The order of the low levels of BeHe₂⁶⁺ (isosceles triangle with apex angle 120°, R = 0.6 bohr)

Two electrons move in the continuum around fixed nuclei: He(1) and He(2) are each a distance R from Be, at an angle of 120°, where R = 0.6. In atomic units Ĥ = h₁ + h₂ + 1/r₁₂, with h = −∇²/2 − 2/r_He(1) − 4/r_Be − 2/r_He(2). Energies omit the nuclear repulsion, 2·8/0.6 + 4/1.0392 ≈ 30.516. The point group is C2v, with He(1) at (0, 0.52, −0.15), Be at (0, 0, 0.15) and He(2) at (0, −0.52, −0.15). Levels are numbered 1¹A₁, 2¹A₁, … in each sector. How much of their order can be proved?

Bounds are rounded outwards (lower ones down, upper ones up). Gaps come from the printed numbers.

The states of h below −1.54 are counted by the eigenvalues above 1 of its Birman–Schwinger kernel. Expanding that in 1950 Sturmians, with a bound on the rest, shows that eigenvalue number 31 is at most 0.938, so there are only 30: 13×a₁ + 7×b₂ + 7×b₁ + 3×a₂. Gaussian orbitals |i⟩ approximate those, and 5×a₁ + 2×b₂ + a₂ + 2×b₁ more allow for correlation. Bounds on their residuals prove h ≥ Σ eᵢ|i⟩⟨i| − 1.54(1 − P), where P projects on all 40. These are the main ones used below, with their radius about the centre of charge, their mean inverse distance from each kind of centre (which shows where they sit) and their e:

orbital | √⟨r²⟩ | ⟨1/r_He(1)⟩ | ⟨1/r_Be⟩ | e
1a₁ | 0.423 | 1.76 | 4.02 | −14.753
1b₂ | 0.756 | 1.99 | 1.59 | −8.166
2a₁ | 0.811 | 1.55 | 1.82 | −7.101
1b₁ | 0.895 | 1.18 | 1.45 | −6.151
3a₁ | 1.1 | 1.01 | 1.42 | −5.440
4a₁ | 1.3 | 1.08 | 0.93 | −3.931
2b₂ | 1.4 | 0.93 | 0.92 | −3.682
1a₂ | 1.4 | 0.87 | 0.85 | −3.535
3b₂ | 1.8 | 0.81 | 0.76 | −3.444
5a₁ | 1.6 | 0.76 | 0.82 | −3.314
2b₁ | 1.5 | 0.75 | 0.81 | −3.305
6a₁ | 1.8 | 0.71 | 0.80 | −3.216

Without repulsion a configuration has its bare energy, the sum of its e. A state with an electron outside P is only known to lie above −14.753 − 1.54 = −16.293, a ceiling on every bound from these orbitals. Bazley's projection restores part of the repulsion: by Cauchy–Schwarz, 1/r₁₂ is at least the operator that is (Q r₁₂ Q)⁻¹ on a set Q of configurations and 0 elsewhere, so that replacement lowers every level. Here Q holds all 1600 products, and the true Ĥ in the same space gives upper bounds (140 s). Each gap is relative to the level's distance below the one-electron ion at −14.748.

level | leading configuration (uncertified) | its bare energy | lower | upper | gap
1¹A₁ | (1a₁)² 98% | −14.753 − 14.753 = −29.506 | −27.249 | −27.065 | 1.5%
1³B₂ | 1a₁ 1b₂ over 99% | −14.753 − 8.166 = −22.919 | −21.653 | −21.623 | 0.44%
1¹B₂ | 1a₁ 1b₂ 98% | −14.753 − 8.166 = −22.919 | −21.326 | −21.221 | 1.6%
1³A₁ | 1a₁ 2a₁ 99% | −14.753 − 7.101 = −21.854 | −20.633 | −20.605 | 0.48%
2¹A₁ | 1a₁ 2a₁ 97% | −14.753 − 7.101 = −21.854 | −20.307 | −20.197 | 2.0%
1³B₁ | 1a₁ 1b₁ 99% | −14.753 − 6.151 = −20.904 | −19.734 | −19.707 | 0.54%
1¹B₁ | 1a₁ 1b₁ 97% | −14.753 − 6.151 = −20.904 | −19.558 | −19.491 | 1.4%
2³A₁ | 1a₁ 3a₁ 98% | −14.753 − 5.440 = −20.193 | −19.183 | −19.161 | 0.50%
3¹A₁ | 1a₁ 3a₁ 96% | −14.753 − 5.440 = −20.193 | −19.023 | −18.950 | 1.7%
3³A₁ | 1a₁ 4a₁ 97% | −14.753 − 3.931 = −18.684 | −17.838 | −17.806 | 1.0%
4¹A₁ | 1a₁ 4a₁ 96% | −14.753 − 3.931 = −18.684 | −17.821 | −17.777 | 1.5%
2³B₂ | 1a₁ 2b₂ 91% | −14.753 − 3.682 = −18.435 | −17.617 | −17.587 | 1.1%
2¹B₂ | 1a₁ 2b₂ 92% | −14.753 − 3.682 = −18.435 | −17.606 | −17.571 | 1.2%
3³B₂ | 1a₁ 3b₂ 91% | −14.753 − 3.444 = −18.197 | −17.532 | −17.503 | 1.1%
1³A₂ | 1a₁ 1a₂ 97% | −14.753 − 3.535 = −18.288 | −17.511 | −17.481 | 1.1%
1¹A₂ | 1a₁ 1a₂ 97% | −14.753 − 3.535 = −18.288 | −17.503 | −17.469 | 1.2%
3¹B₂ | 1a₁ 3b₂ 91% | −14.753 − 3.444 = −18.197 | −17.484 | −17.432 | 1.9%
4³A₁ | 1a₁ 5a₁ 72% | −14.753 − 3.314 = −18.067 | −17.353 | −17.328 | 0.97%
2³B₁ | 1a₁ 2b₁ 97% | −14.753 − 3.305 = −18.058 | −17.329 | −17.302 | 1.1%
5¹A₁ | 1a₁ 5a₁ 95% | −14.753 − 3.314 = −18.067 | −17.327 | −17.293 | 1.3%
2¹B₁ | 1a₁ 2b₁ 96% | −14.753 − 3.305 = −18.058 | −17.321 | −17.289 | 1.3%
5³A₁ | 1a₁ 6a₁ 72% | −14.753 − 3.216 = −17.969 | −17.302 | −17.277 | 0.99%

The same calculation puts every other level at −17.268 or above, so exactly 11·1 + 11·3 = 44 states lie lower, counting each level's spin and spatial degeneracy. The proved order is 1¹A₁ < 1³B₂ < 1¹B₂ < 1³A₁ < 2¹A₁ < 1³B₁ < 1¹B₁ < 2³A₁ < 3¹A₁ < {3³A₁, 4¹A₁} < {2³B₂, 2¹B₂} < {3³B₂, 1³A₂, 1¹A₂, 3¹B₂} < {4³A₁, 2³B₁, 5¹A₁, 2¹B₁, 5³A₁}, with chains of overlapping enclosures in braces. Within braces, 3³B₂ lies below 3¹B₂; 4³A₁ lies below 5¹A₁, 2¹B₁ and 5³A₁.

Separate Temple–Lehmann bounds with correlated Gaussians narrow 1¹A₁ to [−27.0747990, −27.0747877], 1³B₂ to [−21.6262623, −21.6262016] and 1¹B₂ to [−21.2303857, −21.2303025].

Where one configuration makes up at least half of both a triplet and a singlet of the same symmetry, the best of these enclosures test Hund's rule. The means are those of the pure configuration in each spin:

configuration | levels | ⟨r₁₂⟩ | ⟨1/r₁₂⟩ | singlet − triplet | lower level
1a₁ 1b₂ | 1³B₂, 1¹B₂ | 0.883, 0.728 | 1.31, 1.78 | [0.3958159, 0.3959598] | triplet
1a₁ 2a₁ | 1³A₁, 2¹A₁ | 0.915, 0.804 | 1.27, 1.75 | [0.298, 0.436] | triplet
1a₁ 1b₁ | 1³B₁, 1¹B₁ | 0.959, 0.863 | 1.23, 1.51 | [0.149, 0.243] | triplet
1a₁ 3a₁ | 2³A₁, 3¹A₁ | 1.11, 1.07 | 1.06, 1.33 | [0.138, 0.233] | triplet
1a₁ 4a₁ | 3³A₁, 4¹A₁ | 1.31, 1.30 | 0.909, 0.955 | [−0.015, 0.061] | undecided
1a₁ 2b₂ | 2³B₂, 2¹B₂ | 1.33, 1.32 | 0.888, 0.925 | [−0.019, 0.046] | undecided
1a₁ 3b₂ | 3³B₂, 3¹B₂ | 1.72, 1.71 | 0.706, 0.785 | [0.019, 0.100] | triplet
1a₁ 1a₂ | 1³A₂, 1¹A₂ | 1.40, 1.39 | 0.839, 0.864 | [−0.022, 0.042] | undecided
1a₁ 5a₁ | 4³A₁, 5¹A₁ | 1.52, 1.51 | 0.782, 0.815 | [0.001, 0.060] | triplet
1a₁ 2b₁ | 2³B₁, 2¹B₁ | 1.49, 1.49 | 0.787, 0.809 | [−0.019, 0.040] | undecided